Random isotopes in a harmonic square bilayer: the zero-point energy

Atoms of mass 1 on the infinite square bilayer (one layer directly above the other) have one displacement x each. A site has 4 in-plane bonds and 1 interlayer bond. A bond costs ½K(x_i − x_j)², with K = 2 (in-plane) and 1 (interlayer), and each site has a tether 2x². Independently, with probability 3/4, each atom has its mass multiplied by 1/4.
Bound the quantum ground-state energy per atom, e, with ħ = 1.

Bounds and ranges, including those in percent, are rounded outwards (lower ends down, upper ends up). Gaps and other percentages come from the printed bounds.

Let ξ = 1 or 4 be the factor on an atom's inverse mass, so that ξ_k = ⟨ξᵏ⟩ = 13/4, 49/4, 193/4, 769/4, 3073/4. With D the force-constant matrix in mass-weighted coordinates, e = ½ tr √D per atom. This is 1.77810 to 1.77811 if every ξ = 1, and 3.55620 to 3.55621 if every ξ = 4. It is jointly concave in the ξ's and, as a trace norm, jointly convex in their square roots. By Jensen's inequality, the uniform crystal with ξ = 13/4 gives e ≤ 3.2056, and that with ξ = 49/16 = ⟨√ξ⟩² gives e ≥ 3.1116. The latter is also the energy of two pure domains, up to rounding.

At most μ₀ = 1 mode per atom can have ω > 0. The moments μ_k = tr Dᵏ per atom are sums over closed walks on the atoms. Staying has the weight 13/m, and stepping along a bond −K/m. Using one atom j times brings a factor ξ_j:
μ₁ = 13ξ₁ = 169/4
μ₂ = 169ξ₂ + 17ξ₁² = 35997/16
μ₃ = 2197ξ₃ + 663ξ₁ξ₂ = 2118415/16
μ₄ = 28561ξ₄ + 11492ξ₁ξ₃ + 5811ξ₂² + 448ξ₁²ξ₂ + 160ξ₁⁴ = 131852357/16
μ₅ = 371293ξ₅ + 186745ξ₁ξ₄ + 190970ξ₂ξ₃ + 14560ξ₁²ξ₃ + 14560ξ₁ξ₂² + 10400ξ₁³ξ₂ = 8539142261/16

Now 2e sums ω over the modes, and μ_k sums ω²ᵏ. By Hölder's inequality, e ≤ ½√(μ₀μ₁) ≤ 3.2500 and e ≥ ½√(μ₁³/μ₂) ≥ 2.8949. Polynomials that are nonnegative for ω ≥ 0 and have no odd power beyond ω, summed over the modes, do better:
(ω − 4)²(ω − 8)²(ω² + 24ω + 176) = ω⁶ − 192ω⁴ + 19200ω² − 110592ω + 180224 ≥ 0, so 221184e ≤ 180224μ₀ + 19200μ₁ − 192μ₂ + μ₃, or e ≤ 3.1280.
ω(ω − 5)²(ω − 8)²(209ω³ + 5434ω² + 50441ω + 175760) = 209ω⁸ − 38802ω⁶ + 2673089ω⁴ − 102084800ω² + 281216000ω ≥ 0, so 562432000e ≥ 102084800μ₁ − 2673089μ₂ + 38802μ₃ − 209μ₄, or e ≥ 3.0478.

Such polynomials with n double roots need the moments up to μ_2n, and the best roots are Gauss nodes. The moments are exact, from an expansion in the fluctuations of ξ with the listed number of terms.
n | μ_2n/μ_(2n−1) | terms | e ≥ | e ≤ | gap/upper bound | seconds from n − 1 to n
2 | 62.2 | 555 | 3.051 | 3.127 | 2.4% | 0.003
3 | 66.8 | 3841 | 3.0998 | 3.1149 | 0.48% | 0.01
4 | 70.0 | 24538 | 3.11062 | 3.11360 | 0.096% | 0.04
5 | 72.3 | 149894 | 3.11250 | 3.11340 | 0.029% | 0.3
6 | 74.0 | 898994 | 3.11303 | 3.11334 | 0.010% | 2
In all, 3.11303 ≤ e ≤ 3.11334.

The random mixture lies 0.04% to 0.06% above two pure domains, so zero-point motion strictly favours demixing. At other probabilities, with n = 5 or the domains for the lower bound:
probability | μ₁ | μ₂ | e ≥ | e ≤ | excess over domains
0.1 | 16.9 | 451.23 | 1.95591 (domains) | 1.95679 | at most 0.045%
0.25 | 22.75 | 854.8125 | 2.22309 | 2.22435 | 0.02% to 0.08%
0.5 | 32.5 | 1542.75 | 2.66784 | 2.66942 | 0.02% to 0.09%
0.9 | 48.1 | 2683.23 | 3.37874 | 3.37922 | 0.01% to 0.03%